The zero-point energy of springs on a star with three arms

Each site has a position x and a momentum p = −i∂/∂x. Enclose the lowest eigenvalue E₀ of
  (a) 2H = Σ pᵢ² + x₁² + 3x₂² + 3x₃² + 3x₄² + 2(x₁ − x₂)² + 2(x₁ − x₃)² + 2(x₁ − x₄)²
  (b) 2H = Σ pᵢ² + 4x₁² + 2x₂² + 2x₃² + 2x₄² + (x₁ − x₂)² + 2(x₁ − x₃)² + (x₁ − x₄)²
  (c) 2H = Σ pᵢ² + 2x₁² + 3x₂² + 3x₃² + 3x₄² + 2(x₁ − x₂)² + 2(x₁ − x₃)² + 2(x₁ − x₄)²

Bounds are rounded outwards (lower ones down, upper ones up), and the rounded matrix W has its diagonal lowered where the proof needs it. Percentages come from the rounded numbers as printed.

(a) The potential is xᵀKx/2, with K = [[7, −2, −2, −2], [−2, 5, 0, 0], [−2, 0, 5, 0], [−2, 0, 0, 5]]. Dropping the springs gives E₀ ≥ 1/2 + 3√3/2 ≥ 3.0980, and a product of Gaussians gives E₀ ≤ ½Σ√Kᵢᵢ = 3√5/2 + √7/2 ≤ 4.6770. The exact answer is ½ tr √K, so let W be a rounded, symmetric √K. With A = ∇ + Wx and R = K − W², 2H = A†·A + ΣWᵢᵢ + xᵀRx. If R is diagonally dominant then R ⪰ 0, and ½ tr W is a lower bound. The energy of the state exp(−xᵀWx/2) exceeds that by ¼ tr(RW⁻¹), which is at most (tr R)/(4w) if W ⪰ w > 0.

Take W = [[2.4, −0.4, −0.4, −0.4], [−0.4, 2, 0, 0], [−0.4, 0, 2, 0], [−0.4, 0, 0, 2]].
Then R = [[0.76, −0.24, −0.24, −0.24], [−0.24, 0.84, −0.16, −0.16], [−0.24, −0.16, 0.84, −0.16], [−0.24, −0.16, −0.16, 0.84]], whose diagonal dominates by 0.04, 0.28, 0.28, 0.28. So E₀ ≥ 4.2. Gershgorin's discs give w = 1.2, and E₀ ≤ 4.2 + 3.28/(4·1.2) = 293/60 ≤ 4.8834, which does not improve on the earlier upper bound.

Take W = [[2.5, −0.44, −0.44, −0.44], [−0.44, 2.16, −0.04, −0.04], [−0.44, −0.04, 2.16, −0.04], [−0.44, −0.04, −0.04, 2.16]].
Then R = [[0.1692, 0.0152, 0.0152, 0.0152], [0.0152, 0.1376, −0.0224, −0.0224], [0.0152, −0.0224, 0.1376, −0.0224], [0.0152, −0.0224, −0.0224, 0.1376]], whose diagonal dominates by 0.1236, 0.0776, 0.0776, 0.0776. So E₀ ≥ 4.49. Gershgorin's discs give w = 1.18, and E₀ ≤ 4.49 + 0.582/(4·1.18) ≤ 4.6134.

Hence 4.49 ≤ E₀ ≤ 4.6134, a gap of 8.1% of the upper bound on what the springs add (4.6134 − 3.098 = 1.5154). Numerically (uncertified) E₀ ≈ 4.5594, so the lower bound has 56% of the slack.

(b) Now K = [[8, −1, −2, −1], [−1, 3, 0, 0], [−2, 0, 4, 0], [−1, 0, 0, 3]]. Without springs, E₀ ≥ 1 + 3√2/2 ≥ 3.1213, and a product of Gaussians gives E₀ ≤ ½Σ√Kᵢᵢ = 1 + √2 + √3 ≤ 4.1463.

Take W = [[2.6, −0.2, −0.4, −0.2], [−0.2, 1.6, 0, 0], [−0.4, 0, 1.8, 0], [−0.2, 0, 0, 1.6]].
Then R = [[1, −0.16, −0.24, −0.16], [−0.16, 0.4, −0.08, −0.04], [−0.24, −0.08, 0.6, −0.08], [−0.16, −0.04, −0.08, 0.4]], whose diagonal dominates by 0.44, 0.12, 0.2, 0.12. So E₀ ≥ 3.8. Gershgorin's discs give w = 1.4, and E₀ ≤ 3.8 + 2.4/(4·1.4) = 148/35 ≤ 4.2286, which does not improve on the earlier upper bound.

Take W = [[2.74, −0.22, −0.42, −0.22], [−0.22, 1.68, −0.02, −0.02], [−0.42, −0.02, 1.92, −0.02], [−0.22, −0.02, −0.02, 1.68]].
Then R = [[0.2192, −0.0404, −0.0516, −0.0404], [−0.0404, 0.1284, −0.0208, 0.0184], [−0.0516, −0.0208, 0.1364, −0.0208], [−0.0404, 0.0184, −0.0208, 0.1284]], whose diagonal dominates by 0.0868, 0.0488, 0.0432, 0.0488. So E₀ ≥ 4.01. Gershgorin's discs give w = 1.42, and E₀ ≤ 4.01 + 0.6124/(4·1.42) ≤ 4.1179.

Hence 4.01 ≤ E₀ ≤ 4.1179, a gap of 11% of the upper bound on what the springs add (4.1179 − 3.1213 = 0.9966). Numerically E₀ ≈ 4.0830, so the lower bound has 68% of the slack.

(c) Now K = [[8, −2, −2, −2], [−2, 5, 0, 0], [−2, 0, 5, 0], [−2, 0, 0, 5]]. Without springs, E₀ ≥ √2/2 + 3√3/2 ≥ 3.3051, and a product of Gaussians gives E₀ ≤ ½Σ√Kᵢᵢ = √2 + 3√5/2 ≤ 4.7684.

Take W = [[2.6, −0.4, −0.4, −0.4], [−0.4, 2, 0, 0], [−0.4, 0, 2, 0], [−0.4, 0, 0, 2]].
Then R = [[0.76, −0.16, −0.16, −0.16], [−0.16, 0.84, −0.16, −0.16], [−0.16, −0.16, 0.84, −0.16], [−0.16, −0.16, −0.16, 0.84]], whose diagonal dominates by 0.28, 0.36, 0.36, 0.36. So E₀ ≥ 4.3. Gershgorin's discs give w = 1.4, and E₀ ≤ 4.3 + 3.28/(4·1.4) = 171/35 ≤ 4.8858, which does not improve on the earlier upper bound.

Take W = [[2.7, −0.42, −0.42, −0.42], [−0.42, 2.18, −0.04, −0.04], [−0.42, −0.04, 2.18, −0.04], [−0.42, −0.04, −0.04, 2.18]].
Then R = [[0.1808, 0.016, 0.016, 0.016], [0.016, 0.068, −0.0036, −0.0036], [0.016, −0.0036, 0.068, −0.0036], [0.016, −0.0036, −0.0036, 0.068]], whose diagonal dominates by 0.1328, 0.0448, 0.0448, 0.0448. So E₀ ≥ 4.62. Gershgorin's discs give w = 1.44, and E₀ ≤ 4.62 + 0.3848/(4·1.44) = 6749/1440 ≤ 4.6869.

Hence 4.62 ≤ E₀ ≤ 4.6869, a gap of 4.8% of the upper bound on what the springs add (4.6869 − 3.3051 = 1.3818). Numerically E₀ ≈ 4.6642, so the lower bound has 66% of the slack.